Density-matrix bounds for triplet SbF as its bond stretches, (8e, 6o)

The bond length is set to r = 1.7, 1.95, 2.3, 2.8, 3.3, 3.9 and 4.9 Å. At each point H is the Coulomb Hamiltonian of 8 electrons in the 6 natural orbitals of a ³A₂ CASSCF/def2-SVP (core potential on Sb) solution, with 12 inner orbitals (7 a₁, 1 a₂, 2 b₁, 2 b₂) kept full. This finite model is defined by its integrals in double precision, and its lower bounds say nothing about the continuum.

Orbitals at 1.95 Å (C2v labels; main atomic weights):
1 (b₁), 2 (b₂): F 2pπ
3 (a₁): σ; F 2p 78%, Sb 5p 17%
4 (b₁), 5 (b₂): Sb 5pπ
6 (a₁): σ*; Sb 5p 54%, F 2p 12%, non-valence 26%

E(r) is H's lowest triplet eigenvalue, in millihartree (mEh) from −338.618 hartree. The correlation energy will mean its depth below Φ, the high-spin determinant of these orbitals with most weight in that state. How do the lower bounds hold up along this path, and what do they prove about its shape?

Energy bounds are rounded outwards (lower ones down, upper ones up). The gaps and percentages that follow come from the printed numbers, and are rounded up where marked ≤.

⟨H⟩ is linear in the one- and two-electron density matrices (the moments), so its minimum under conditions that every state obeys is a lower bound, here certified in interval arithmetic. The minimizing moments are called the optimum. With annihilators a, occupations n = a†a and their total N, ⟨B†B⟩ ≥ 0 for any linear combination B of monomials aa (D), a†a† (Q) or a†a (G). For aaa (T1) or a†aa (T2), the three-electron terms cancel in ⟨B†B + BB†⟩ ≥ 0. With S_z = S = 1, the sum rules are ⟨X(N↑ − 5)⟩ = ⟨X(N↓ − 3)⟩ = ⟨XS₊⟩ = 0 for X = 1 or a†a.

Full CI gives the trial state Ψ (³A₂), which is numerically exact, so the gaps below are the lower bounds' own slack.
r | natural occupations | weight of Φ | correlation energy | E ≤
1.7 Å | 2.00 2.00 1.98 1.00 1.00 0.02 | 0.99 | 23.4 | 13.180
1.95 Å | 2.00 2.00 1.97 1.00 1.00 0.03 | 0.98 | 28.9 | −29.032
2.3 Å | 2.00 2.00 1.93 1.00 1.00 0.07 | 0.96 | 40.7 | −0.428
2.8 Å | 2.00 2.00 1.66 1.00 1.00 0.34 | 0.79 | 92.3 | 48.947
3.3 Å | 2.00 2.00 1.27 1.00 1.00 0.73 | 0.52 | 172 | 62.651
3.9 Å | 2.00 2.00 1.10 1.00 1.00 0.90 | 0.39 | 232 | 65.124
4.9 Å | 2.00 2.00 1.02 1.00 1.00 0.98 | 0.34 | 277 | 65.688
At 3.3 Å, 3.9 Å and 4.9 Å, Φ is a poor reference. It may lie well above the Hartree–Fock determinant, which would make the relative gaps there look smaller.

Lower bounds, with each gap as a share of the correlation energy:
r | DQ | DQG | DQG+T1 | DQG+T1+T2
1.7 Å | −25.5 (165%) | 13.076 (0.44%) | 13.097 (0.35%) | 13.179 (≤ 0.0043%)
1.95 Å | −78.7 (172%) | −29.157 (0.43%) | −29.146 (0.39%) | −29.034 (≤ 0.0070%)
2.3 Å | −69.6 (170%) | −0.526 (0.24%) | −0.522 (0.23%) | −0.429 (≤ 0.0025%)
2.8 Å | −92.1 (153%) | 48.930 (0.018%) | 48.933 (0.015%) | 48.945 (≤ 0.0022%)
3.3 Å | −128.9 (111%) | 62.643 (0.0047%) | 62.644 (0.0041%) | 62.650 (≤ 0.00059%)
3.9 Å | −152 (94%) | 65.122 (≤ 0.00087%) | 65.122 (≤ 0.00087%) | 65.123 (≤ 0.00044%)
4.9 Å | −178 (88%) | 65.686 (≤ 0.00073%) | 65.686 (≤ 0.00073%) | 65.687 (≤ 0.00037%)
mean seconds | 0.06 | 0.1 | 0.3 | 1.2

Next is the DQG optimum, uncertified. An eigenvalue is the least value of a condition's mean square over B with coefficients of norm 1 (– if above −10⁻⁵). Points where its gap is at most 0.002 mEh are left out.
r | DQG gap | largest difference from Ψ's occupations | T1 eigenvalue | T2 eigenvalue | gap closed by T1
1.7 Å | 0.104 | 0.0002 | −0.00005 | −0.00009 | 20%
1.95 Å | 0.125 | 0.0002 | −0.00003 | −0.00011 | 8.8%
2.3 Å | 0.098 | 0.0002 | −0.00001 | −0.00014 | 4.1%
2.8 Å | 0.017 | 0.0002 | −0.00004 | −0.00007 | 18%
3.3 Å | 0.008 | 0.0003 | −0.00002 | −0.00005 | 13%

At 1.95 Å, where the DQG gap is largest in mEh, Ψ has the leading weights |222110⟩ 0.983, |220112⟩ 0.012, |121211⟩ 0.0023 (digits are occupations of that point's natural orbitals, in order). The DQG optimum violates T1, for example on orbitals 1, 2 [F 2pπ], 3 [σ] and 6 [σ*]. Take B₁ = a₃↓a₂↓a₂↑, B₂ = a₃↓a₁↓a₁↑ and B₃ = a₆↓a₆↑a₃↓ (braces are anticommutators).
rounded mean of | Ψ | DQG
{B₁†, B₁} = n₂↑n₂↓n₃↓ + (1−n₂↑)(1−n₂↓)(1−n₃↓) = 1 − n₂↑ − n₂↓ − n₃↓ + n₂↑n₂↓ + n₂↑n₃↓ + n₂↓n₃↓ | 0.984076 | 0.983904
{B₂†, B₂} = n₁↑n₁↓n₃↓ + (1−n₁↑)(1−n₁↓)(1−n₃↓) | 0.984076 | 0.983904
{B₃†, B₃} = n₃↓n₆↑n₆↓ + (1−n₃↓)(1−n₆↑)(1−n₆↓) | 0.000262 | 0.000228
{B₁†, B₂} = [n₃↓ + (1−n₃↓)]a†₂↑a†₂↓a₁↓a₁↑ = a†₂↑a†₂↓a₁↓a₁↑ | 0.000129 | 0.000127
{B₁†, B₃} = [n₃↓ + (1−n₃↓)]a†₂↑a†₂↓a₆↓a₆↑ = a†₂↑a†₂↓a₆↓a₆↑ | −0.011255 | −0.011179
{B₂†, B₃} = [n₃↓ + (1−n₃↓)]a†₁↑a†₁↓a₆↓a₆↑ = a†₁↑a†₁↓a₆↓a₆↑ | −0.011255 | −0.011179
For B = B₁ + B₂ + 74B₃, the last column gives ⟨B†B + BB†⟩ = 0.983904 + 0.983904 + 5476×0.000228 + 2×0.000127 − 148×0.011179 − 148×0.011179 = −0.092394, against 0.071642 in Ψ. Alone, this 3×3 block gives E ≥ −29.154, closing 2.4% of the gap.

That optimum also violates T2, for example on orbitals 1 [F 2pπ], 3 [σ], 4 [Sb 5pπ] and 6 [σ*]. Take B₁ = a†₆↑a₃↓a₁↓ and B₂ = a†₁↑a₄↓a₁↓.
rounded mean of | Ψ | DQG
{B₁†, B₁} = n₁↓n₃↓(1−n₆↑) + (1−n₁↓)(1−n₃↓)n₆↑ = n₆↑ + n₁↓n₃↓ − n₁↓n₆↑ − n₃↓n₆↑ | 0.982663 | 0.982457
{B₂†, B₂} = (1−n₁↑)n₁↓n₄↓ + n₁↑(1−n₁↓)(1−n₄↓) | 0.000032 | 0.000023
{B₁†, B₂} = [n₁↓ + (1−n₁↓)]a†₁↑a†₃↓a₆↑a₄↓ = a†₁↑a†₃↓a₆↑a₄↓ | −0.005446 | −0.005894
In the last column the cross term's size exceeds the Cauchy–Schwarz limit √(0.982457×0.000023) = 0.004754. For B = B₁ + 122B₂, ⟨B†B + BB†⟩ = 0.982457 + 14884×0.000023 − 244×0.005894 = −0.113347, against 0.130127 in Ψ. Alone, this 2×2 block gains next to nothing.

One point's lower bound and another's upper bound enclose E(4.9 Å) − E(1.95 Å), which the trial energies put at 94.72.
conditions | at least | at most | width over that
DQG | 65.686 − (−29.032) = 94.718 | 65.688 − (−29.157) = 94.845 | 0.13%
DQG+T1 | 65.686 − (−29.032) = 94.718 | 65.688 − (−29.146) = 94.834 | 0.12%
DQG+T1+T2 | 65.687 − (−29.032) = 94.719 | 65.688 − (−29.034) = 94.722 | 0.0032%
DQG proves that 1.95 Å is the lowest of these points in this orbital space, whereas DQ cannot rule out 2.3 Å, 2.8 Å, 3.3 Å, 3.9 Å or 4.9 Å.